Bounds from concavity in the Kondo lattice model on the zigzag ladder at n = 1

Spin-½ electrons move on an infinite one-dimensional lattice. Each site i also has a localized spin ½, labelled i′. The bonds are of two types:
  α (first neighbours): j–(j+1), with t = 1
  β (second neighbours): j–(j+2), with t = 0.8
Each site has four bonds.

  H = −Σ_bonds t T_ij + Σ_sites J_K S_i·S_i′,

with T_ij = Σ_σ (c†_iσ c_jσ + h.c.), n_i = n_i↑ + n_i↓ and S_i the spin at i. Here J_K = 4. There is n = 1 electron per site, and e is the ground-state energy per site. Let x = 0.8 be the hopping on the β bonds. What do energy bounds at other values of x prove about w = ⟨∂H/∂x⟩ per site, in any ground state at x = 0.8?

Bounds on e and w are rounded outwards (lower ones down, upper ones up). Gaps come from the printed numbers.

Here w = −⟨T_ij on β bonds⟩, averaged over equivalent terms. The ground state at x = 0.8 is a trial state at any other x, so e(x) ≤ e(0.8) + (x − 0.8)w. A lower bound at a larger x therefore limits w from below, and one at a smaller x from above.

Lower bounds come from Anderson's argument. In a symmetry-averaged state equivalent terms have equal means, so one cell of H − μ Σ n_i has the same mean as any cluster operator h with the same total coefficient for each type of term. That mean is at least the lowest level of h over all particle numbers. The coefficients are optimized on the sites 0 1 2, and then on 0 1 2 3 4, there with T_ij and S_i·S_j allowed on further pairs, in 5 s a point. Upper bounds are from matrix-product states of bond dimension up to 56. The gap between the two is given relative to the energy that the upper bound gains over uncorrelated sites, filled at random so as to minimize just the on-site terms.

At x = 0.8, with sites numbered from 1 as listed, the coefficients on three sites, at μ = 0, round to
  h = −(T_12 + T_23)/2 − 0.8 T_13 + 3.67(S_1·S_1′ + S_3·S_3′)/2 + 0.33 S_2·S_2′ + 0.08(n_1 + n_3)/2 − 0.08 n_2.
With 0, 1, 2, … electrons the lowest levels are about 0.00, −2.14, −3.32, −3.557, −3.34, −2.01, 0.00. The proved minimum gives e ≥ −3.5566.

At x = 1.6, the coefficients on three sites, at μ = 0.53, round to
  h = −(T_12 + T_23)/2 − 1.6 T_13 + 4(S_1·S_1′ + S_3·S_3′)/2 − 0.43(n_1 + n_3)/2 − 0.1 n_2.
The levels are about 0.00, −3.14, −4.806, −4.806, −4.799, −3.62, −1.06. The proved minimum gives e ≥ −4.8063 + 0.53 = −4.2763. A separate certificate, not shown, has less rounded coefficients, and its own minimum over all particle numbers gives −4.2756.

The table's other lower bounds, including all those on 5 sites, come from separate certificates that are not shown. Unless stated otherwise, what follows uses the better lower bound in each row.
x | lower bound, 3 sites | lower bound, 5 sites | upper bound | uncorrelated sites | gap
0 | −3.1750 | −3.1716 | – | – | –
0.2 | −3.2468 | −3.1788 | – | – | –
0.4 | −3.3367 | −3.1990 | −3.1957 | −3.0000 | 1.7%
0.6 | −3.4401 | −3.2335 | – | – | –
0.8 | −3.5566 | −3.2834 | −3.2718 | −3.0000 | 4.3%
1.2 | −3.8488 | −3.4347 | – | – | –
1.6 | −4.2756 | −3.6614 | −3.5866 | −3.0000 | 13%
2.4 | −5.4461 | −4.3381 | – | – | –
3.2 | −6.8417 | −5.2211 | – | – | –

The chords from x = 0.8 are:
  to 0: w ≤ (−3.2718 + 3.1716)/0.8 ≤ −0.125
  to 0.2: w ≤ (−3.2718 + 3.1788)/0.6 ≤ −0.155
  to 0.4: w ≤ (−3.2718 + 3.1990)/0.4 ≤ −0.182
  to 0.6: w ≤ (−3.2718 + 3.2335)/0.2 ≤ −0.191
  to 1.2: w ≥ (−3.4347 + 3.2718)/0.4 ≥ −0.408
  to 1.6: w ≥ (−3.6614 + 3.2718)/0.8 ≥ −0.487
  to 2.4: w ≥ (−4.3381 + 3.2718)/1.6 ≥ −0.667
  to 3.2: w ≥ (−5.2211 + 3.2718)/2.4 ≥ −0.813
So −0.408 ≤ w ≤ −0.191, from x = 1.2 and 0.6. The trial state has −0.256 (uncertified). With three sites the range is −1.255 to −0.121.

At x = 0.4 the best chords go to 0.6 and 0.2: w ≥ (−3.2335 + 3.1957)/0.2 ≥ −0.189 and w ≤ (−3.1957 + 3.1788)/0.2 ≤ −0.084, against −0.125 in the trial state.
At x = 1.6 the best chords go to 2.4 and 1.2: w ≥ (−4.3381 + 3.5866)/0.8 ≥ −0.940 and w ≤ (−3.5866 + 3.4347)/0.4 ≤ −0.379, against −0.531 in the trial state.
Thus w falls by at least 0.19 from x = 0.4 to 1.6. Concavity also fills in the table: e(1) is at least the average of −3.2834 and −3.4347, so at least −3.3591, and at most −3.2718 + 0.2 × (−0.191) ≤ −3.3100.